Magnetization curves of an Ising model on the Cairo pentagonal lattice, with J₁ and J₂

The infinite Cairo pentagonal lattice has sites (0,0), (4,4) of type A and (1,−3), (−3,−1), (3,1), (−1,3) of type B, repeated with periods (8,0) and (0,8), with metric R² = x² + y². Each site has a spin σ = ±1, and H = Σ J σᵢσⱼ, counting each pair once, with couplings labelled by symmetry class.

class | R² | example | pairs per site
1 | 8 | (5,−1) to (3,1), B–B | 1/3
2 | 10 | (0,0) to (3,1), A–B | 4/3

Bound the least energy per site E₀ at each magnetization M from 0 to 1, for (J₁, J₂) = (10, 3), (10, 7), (3, −1), (2, 1) and (1, 1).

With spatial averages M = ⟨σ⟩ and C = ⟨σᵢσⱼ⟩, the energy per site is E = (1/3)J₁C₁ + (4/3)J₂C₂. An inequality that holds in every state of a small cluster can be averaged over all the cluster's symmetry images. That makes it a linear constraint on these moments in any configuration, periodic or not. Below, a, b, c, … are the values on a cluster's sites, in order, and brackets give the classes of their pairs. Coexisting domains of two structures attain the chord between their points (M, E). Kanamori's method proves a chord to be E₀ by writing E minus the chord as a sum of nonnegative terms. Overall M = (M_A + 2M_B)/3.

For (10, 3), E = (10/3)C₁ + 4C₂. A search of periodic cells suggests these structures, with moments (M_A, M_B, C₁, C₂):
I: σ = −1 only at (1,−3), (5,−1), (0,0), (−5,1), (4,4), (1,5), with periods (8,8), (8,−8) (12-site cell); (0, 0, −1, −1/2); M = 0, E = −16/3
II: σ = −1 only at (5,−1), (0,0), (−5,1), (7,3), (1,5), with periods (8,8), (8,−8) (12-site cell); (1/2, 0, −1, −1/2); M = 1/6, E = −16/3
III: σ = −1 only where y ≡ 1 mod 4 (6-site cell); (1, 0, −1, 0); M = 1/3, E = −10/3
IV: σ = +1 everywhere; (1, 1, 1, 1); M = 1, E = 22/3

On the 5-site cluster a (0,0), b (−1,3), c (1,5), d (4,4), e (3,1) [types ABBAB; bc in class 1; ab, cd, de, ea in 2], one of a ≠ b, b ≠ c, c ≠ d, d ≠ e, e ≠ a must fail. Their failure rates obey 4(1 + C₂)/2 + (1 + C₁)/2 ≥ 1, or L₁ = 3 + C₁ + 4C₂ ≥ 0.
Chord I–II is exact, as E + 16/3 = L₁ + (7/3)(1 + C₁) ≥ 0.
On (0,0), (3,1) [types AB; in class 2], L₂ = ⟨(1−a)(1−b)⟩ = 1 − M_A − M_B + C₂ ≥ 0.
On (5,−1), (3,1) [types BB; in class 1], L₃ = ⟨(1−a)(1−b)⟩ = 1 − 2M_B + C₁ ≥ 0.
Chord II–III is exact, as E − (12M − 22/3) = 4L₂ + 2L₃ + (4/3)(1 + C₁) ≥ 0.
Chord III–IV is exact, as E − (16M − 26/3) = 4L₂ + (10/3)L₃ + (4/3)(1 − M_A) ≥ 0.

So in a field, with energy E − hM, M = 1/6 for 0 < h < 12, M = 1/3 for 12 < h < 16 and M = 1 for h > 16. A linear program at fixed M also bounds E₀, starting from the range that the one-site moments leave each term alone (Fréchet's inequalities). The table gives its bound at the M of I, II and III as larger clusters are admitted, and the worst gap there, relative to the 299/54 by which II beats a random arrangement with the same M, which has E = 11/54.

M | 0 | 1/6 | 1/3 | gap
each term alone (Fréchet) | −22/3 | −16/3 | −10/3 | 36%
plus L on ≤ 5 sites | −16/3 | −16/3 | −10/3 | 0

For (10, 7), E = (10/3)C₁ + (28/3)C₂. The candidates are:
I: M = 0, E = −8
II: M = 1/6, E = −8
V: σ = −1 on type A and σ = +1 on type B; (−1, 1, 1, −1); M = 1/3, E = −6
IV: M = 1, E = 38/3

Chord I–II is exact, as E + 8 = (7/3)L₁ + (1 + C₁) ≥ 0.
Chord II–V is exact, as E − (12M − 10) = (4/3)L₁ + 4L₂ + 2L₃ ≥ 0.
Chord V–IV is exact, as E − (28M − 46/3) = (28/3)L₂ + (10/3)L₃ + (8/3)(1 − M_B) ≥ 0.
So M = 1/6 for 0 < h < 12, M = 1/3 for 12 < h < 28 and M = 1 for h > 28. At M = 1/6 the linear program's bound, with Fréchet's inequalities always kept, drops from −8 to −28/3 without L₁. No other single L matters there.

For (3, −1), E = C₁ − (4/3)C₂. The candidates are:
VI: σ = +1 only at (−3,−1), (3,1), (7,3), (4,4), (1,5), with periods (8,8), (8,−8) (12-site cell); (−1/2, 0, −1, 1/2); M = −1/6, E = −5/3
VII: σ = −1 only at (−3,−1), (3,1), (7,3), (4,4), (1,5), with periods (8,8), (8,−8) (12-site cell); (1/2, 0, −1, 1/2); M = 1/6, E = −5/3
IV: M = 1, E = −1/3

On the 5-site cluster a (4,4), b (3,1), c (0,0), d (−1,3), e (1,5) [types ABABB; de in 1; ab, bc, cd, ea in 2], one of a = b, b = c, c = d, d ≠ e, e = a must fail. Their failure rates obey 4(1 − C₂)/2 + (1 + C₁)/2 ≥ 1, or L₄ = 3 + C₁ − 4C₂ ≥ 0.
Chord VI–VII is exact, as E + 5/3 = (1/3)L₄ + (2/3)(1 + C₁) ≥ 0.
On the sites of L₂, L₅ = ⟨(1−a)(1+b)⟩ = 1 − M_A + M_B − C₂ ≥ 0.
Chord VII–IV is exact, as E − ((8/5)M − 29/15) = (4/5)L₃ + (1/5)L₄ + (8/15)L₅ ≥ 0.
So M = 1/6 for 0 < h < 8/5 and M = 1 for h > 8/5. At M = 1/6 the linear program's bound drops from −5/3 to −2 without L₄. No other single L matters there.

For (2, 1), E = (2/3)C₁ + (4/3)C₂. The candidates are:
I: M = 0, E = −4/3
II: M = 1/6, E = −4/3
IV: M = 1, E = 2

Chord I–II is exact, as E + 4/3 = (1/3)L₁ + (1/3)(1 + C₁) ≥ 0.
Chord II–IV is exact, as E − (4M − 2) = (4/3)L₂ + (2/3)L₃ ≥ 0.
So M = 1/6 for 0 < h < 4 and M = 1 for h > 4.

For (1, 1), E = (1/3)C₁ + (4/3)C₂. The candidates are:
VIII: σ = +1 on type A and σ = −1 on type B; (1, −1, 1, −1); M = −1/3, E = −1
V: M = 1/3, E = −1
IV: M = 1, E = 5/3

Chord VIII–V is exact, as E + 1 = (1/3)L₁ ≥ 0.
Chord V–IV is exact, as E − (4M − 7/3) = (4/3)L₂ + (1/3)L₃ + (2/3)(1 − M_B) ≥ 0.
So M = 1/3 for 0 < h < 4 and M = 1 for h > 4.

The searches whose results were kept took under 0.01 s, with candidate clusters and inequalities already listed.